Lowest energy at 2 flux quanta per cell in a rectangular lattice with plane group p2mg

A spinless charge in the infinite plane has H = (−i∇ − A)² + V, with

V = −0.2 C₁ + 0.1 C₂
C₁ = cos y
C₂ = sin x sin y

The coordinates are the phases bᵢ·r of the cell's reciprocal basis, so ∇² = ∂x² + 0.5∂y², with energies in units of ħ²b₁²/2m. Reciprocal vectors G = (h, j) have integer entries, and |G|² = h² + 0.5j². Lengths are in units of 1/b₁. The field B = curl A is uniform, and B times the cell's area is 2π × 2. Bound the bottom E₀ of the spectrum.

Bounds are rounded outwards (lower ones down, upper ones up) unless marked ≈, and the factors exp(−X/2) and √(1 − exp(−X)) below are rounded up. Percentages come from the printed numbers.

The cell's area is 4π²/√0.5, so B ≈ 0.2250791, and without V the Landau levels are (2n + 1)B. Term by term V ≥ −(0.2×1 + 0.1×1) = −0.3, and subdividing the cell proves V ≥ v = −0.224. Hence E₀ ≥ B + v ≥ 0.001. By the diamagnetic inequality, E₀ is also at least its value with no field, which plane waves put above −0.040. To mix the two, let K = (−i∇ − A)² ≥ B and write H = 0.8K + (0.2K + V). The bracket is at least the bottom of −0.2∇² + V, which plane waves put above −0.112. So E₀ ≥ 0.8B − 0.112 ≥ 0.068, better than either.

Let P project on the lowest Landau level. It turns a wave exp(iG·r) into exp(−X/2) times a unitary, with X = |G|²/2B. These are the waves of V and V²:

wave | G² | sum of coefficients' sizes ≤ | X | exp(−X/2) ≤
C₁ | 0.5 | 1 | 1.1107 | 0.574
C₂ | 1.5 | 1 | 3.3322 | 0.189
C₃ = cos 2y | 2 | 1 | 4.44 | 0.109
C₄ = sin x sin 2y | 3 | 1 | 6.66 | 0.036
C₅ = cos 2x | 4 | 1 | 8.89 | 0.012
C₆ = cos 2x cos 2y | 6 | 1 | 13.3 | 0.002

So ‖PVP‖ ≤ 0.2×0.574 + 0.1×0.189 = 0.1337. Each wave leaks out of the level with amplitude √(1 − exp(−X)), so the squared coupling to higher levels is at most (0.2×0.819 + 0.1×0.982)² ≤ 0.0687. It's also at most ‖PV²P‖, and
V² = 0.0225 + 0.0175 C₃ − 0.02 C₄ − 0.0025 C₅ + 0.0025 C₆
makes that at most 0.0225 + 0.0175×0.109 + 0.02×0.036 + 0.0025×0.012 + 0.0025×0.002 ≤ 0.0252. The two blocks of H are at least B − 0.1337 ≥ 0.0913 and 3B + v ≥ 0.4512. The 2×2 matrix with that diagonal and squared coupling 0.0252 gives E₀ ≥ 0.031, which is no improvement. From above, the level's Gaussian state damps each wave by exp(−X). Centred at (0, 0)π, where C₁ ≈ 1.00 and C₂ ≈ 0, it gives E₀ ≤ 0.160.

The unitaries for (1, 0) and (0, 1) commute up to exp(±2πi × 1/2), so they reduce to 2×2 clock and shift matrices, times phases exp(iθ₁) and exp(iθ₂). Now let P keep N levels. At each θ, Ritz's method gives an upper bound. Any E < (2N + 1)B + v is a lower one if no eigenvalue falls below it on subtracting [PV²P − (PVP)²]/[(2N + 1)B + v − E] (Schur). The best state's energy is stationary in θ, so a grid of half-spacing δ misses it by at most ½Σ|V(G)|(|h| + |j|)²δ² ≈ 0.300δ², an allowance that the lower bounds include.

N | (2N + 1)B + v | E₀ ≥ | E₀ ≤ | width/(B − E₀) | allowance for θ | time
1 | 0.45 | 0.079 | 0.109 | 24% | 0.00025 | 0.4 s
2 | 0.90 | 0.095 | 0.109 | 11% | 0.00025 | 0.4 s
4 | 1.80 | 0.0993 | 0.1011 | 1.4% | 2.8×10⁻⁵ | 0.6 s
8 | 3.60 | 0.099673 | 0.099723 | 0.040% | 2.8×10⁻⁵ | 0.7 s
32 | 14.41 | 0.099675 | 0.099704 | 0.023% | 2.8×10⁻⁵ | 3.0 s

So 0.099675 ≤ E₀ ≤ 0.099704, and the lattice lowers the energy by between 0.125375 and 0.125405. The lowest level's upper bound alone finds 93% of the proved 0.125375. At other fields:

flux quanta | B | E₀ | B − E₀
0 | 0 | [−0.040, −0.039] | [0.039, 0.040]
1 | 0.1125 | [0.021, 0.022] | [0.090, 0.092]
2 | 0.2250791 | [0.099675, 0.099704] | [0.125375, 0.125405]
4 | 0.4502 | [0.292, 0.294] | [0.156, 0.159]